Concavity in a coupling for the quantum Fredrickson–Andersen model on an open chain of three sites

The bonds ⟨ij⟩ are 1–2, 2–3. Each site is 0 or 1 (excited, at energy δ), and at least one is excited. A site flips with amplitude −g times its number of excited neighbours. Bound the lowest eigenvalue E(δ) over the whole range given, and at its midpoint the ground-state mean O of dH/dδ, which is the number of excited sites.
  (a) g = 2; −1 ≤ δ ≤ 3
  (b) g = 3; 7 ≤ δ ≤ 9
  (c) g = 1; 0 ≤ δ ≤ 2
  (d) g = 1; −2 ≤ δ ≤ 4

Bounds are rounded outwards (lower ones down, upper ones up). Percentages come from the rounded numbers as printed.

(a) No off-diagonal element is positive, so by Perron–Frobenius some ground state is nonnegative and has every symmetry. Up to the site permutation (1 3), the amplitudes (with their weights) are ψ₁ on 100 (2), ψ₂ on 010 (1), ψ₃ on 110 (2), ψ₄ on 101 (1), ψ₅ on 111 (1). The weight w counts the configurations that share an amplitude. H is symmetric for the squared norm Σ wψ², and ⟨H⟩ = Σ wψ(Hψ)/Σ wψ². On the amplitudes, H acts as
  (Hψ)₁ = δψ₁ − 2ψ₃
  (Hψ)₂ = δψ₂ − 4ψ₃
  (Hψ)₃ = −2ψ₁ − 2ψ₂ + 2δψ₃ − 2ψ₅
  (Hψ)₄ = 2δψ₄ − 4ψ₅
  (Hψ)₅ = −4ψ₃ − 4ψ₄ + 3δψ₅

For any positive ψ, the lowest level is a weighted average of the entry-by-entry ratios Hψ/ψ, as the overlap of ψ with that nonnegative ground state shows. So the least ratio is a lower bound (Barta). Barta's bound at the two ends:
  at δ = −1, ψ = (3, 6, 10, 14, 20) gives Hψ = (−23, −46, −78, −108, −156) and E ≥ −39/5 = −7.8
  at δ = 3, ψ = (30, 60, 41, 20, 28) gives Hψ = (8, 16, 10, 8, 8) and E ≥ 10/41 ≥ 0.24
A minimum of linear functions is concave, so in between E lies above the chord through these bounds: E ≥ −5.79 + 2.01δ.

The trial state (5, 10, 11, 10, 13) gives
  E ≤ [−220 − 440 − 1232 − 520 − 1092 + (50 + 100 + 484 + 200 + 507)δ]/(50 + 100 + 242 + 100 + 169) = (−3504 + 1341δ)/661,
so −3.780 ≤ E(1) ≤ −3.27. The midpoint's ground state is a trial state at both ends, so E(midpoint ± s) ≤ E(midpoint) ± sO. Thus (0.24 + 3.27)/2 ≤ O ≤ (−3.27 + 7.8)/2, or 1.755 ≤ O ≤ 2.265. Numerically (uncertified) E(1) ≈ −3.275 and O ≈ 2.037, so the range is 25% of |O|.

(b) Now
  (Hψ)₁ = δψ₁ − 3ψ₃
  (Hψ)₂ = δψ₂ − 6ψ₃
  (Hψ)₃ = −3ψ₁ − 3ψ₂ + 2δψ₃ − 3ψ₅
  (Hψ)₄ = 2δψ₄ − 6ψ₅
  (Hψ)₅ = −6ψ₃ − 6ψ₄ + 3δψ₅

Barta's bound at the two ends:
  at δ = 7, ψ = (29, 58, 30, 9, 14) gives Hψ = (113, 226, 117, 42, 60) and E ≥ 113/29 ≥ 3.89
  at δ = 9, ψ = (29, 58, 25, 5, 9) gives Hψ = (186, 372, 162, 36, 63) and E ≥ 186/29 ≥ 6.41
The chord gives E ≥ −4.93 + 1.26δ.

The trial state (5, 11, 5, 1, 2) gives
  E ≤ [−150 − 330 − 540 − 12 − 72 + (50 + 121 + 100 + 2 + 12)δ]/(50 + 121 + 50 + 1 + 4) = (−1104 + 285δ)/226,
so 5.150 ≤ E(8) ≤ 5.21. The ends then give (6.41 − 5.21) ≤ O ≤ (5.21 − 3.89), or 1.200 ≤ O ≤ 1.320. Numerically E(8) ≈ 5.199 and O ≈ 1.259, so the range is 9.5% of |O|.

(c) Now
  (Hψ)₁ = δψ₁ − ψ₃
  (Hψ)₂ = δψ₂ − 2ψ₃
  (Hψ)₃ = −ψ₁ − ψ₂ + 2δψ₃ − ψ₅
  (Hψ)₄ = 2δψ₄ − 2ψ₅
  (Hψ)₅ = −2ψ₃ − 2ψ₄ + 3δψ₅

Barta's bound at the two ends:
  at δ = 0, ψ = (13, 26, 35, 41, 56) gives Hψ = (−35, −70, −95, −112, −152) and E ≥ −112/41 ≥ −2.74
  at δ = 2, ψ = (24, 47, 27, 9, 14) gives Hψ = (21, 40, 23, 8, 12) and E ≥ 40/47 ≥ 0.85
The chord gives E ≥ −2.74 + 1.795δ.

The trial state (7, 14, 12, 8, 11) gives
  E ≤ [−168 − 336 − 768 − 176 − 440 + (98 + 196 + 576 + 128 + 363)δ]/(98 + 196 + 288 + 64 + 121) = (−1888 + 1361δ)/767,
so −0.945 ≤ E(1) ≤ −0.68. The ends then give (0.85 + 0.68) ≤ O ≤ (−0.68 + 2.74), or 1.530 ≤ O ≤ 2.060. Numerically E(1) ≈ −0.687 and O ≈ 1.763, so the range is 30% of |O|.

(d) Now
  (Hψ)₁ = δψ₁ − ψ₃
  (Hψ)₂ = δψ₂ − 2ψ₃
  (Hψ)₃ = −ψ₁ − ψ₂ + 2δψ₃ − ψ₅
  (Hψ)₄ = 2δψ₄ − 2ψ₅
  (Hψ)₅ = −2ψ₃ − 2ψ₄ + 3δψ₅

Barta's bound at the two ends:
  at δ = −2, ψ = (3, 6, 16, 27, 50) gives Hψ = (−22, −44, −123, −208, −386) and E ≥ −7.72
  at δ = 4, ψ = (22, 44, 15, 2, 4) gives Hψ = (73, 146, 50, 8, 14) and E ≥ 73/22 ≥ 3.31
The chord gives E ≥ −4.044 + 1.838δ, with its left end kept and its slope rounded down.

The trial state (7, 14, 12, 8, 11) gives
  E ≤ [−168 − 336 − 768 − 176 − 440 + (98 + 196 + 576 + 128 + 363)δ]/(98 + 196 + 288 + 64 + 121) = (−1888 + 1361δ)/767,
so −2.206 ≤ E(1) ≤ −0.68. The ends then give (3.31 + 0.68)/3 ≤ O ≤ (−0.68 + 7.72)/3, or 1.330 ≤ O ≤ 2.347. Numerically E(1) ≈ −0.687 and O ≈ 1.763, so the range is 58% of |O|.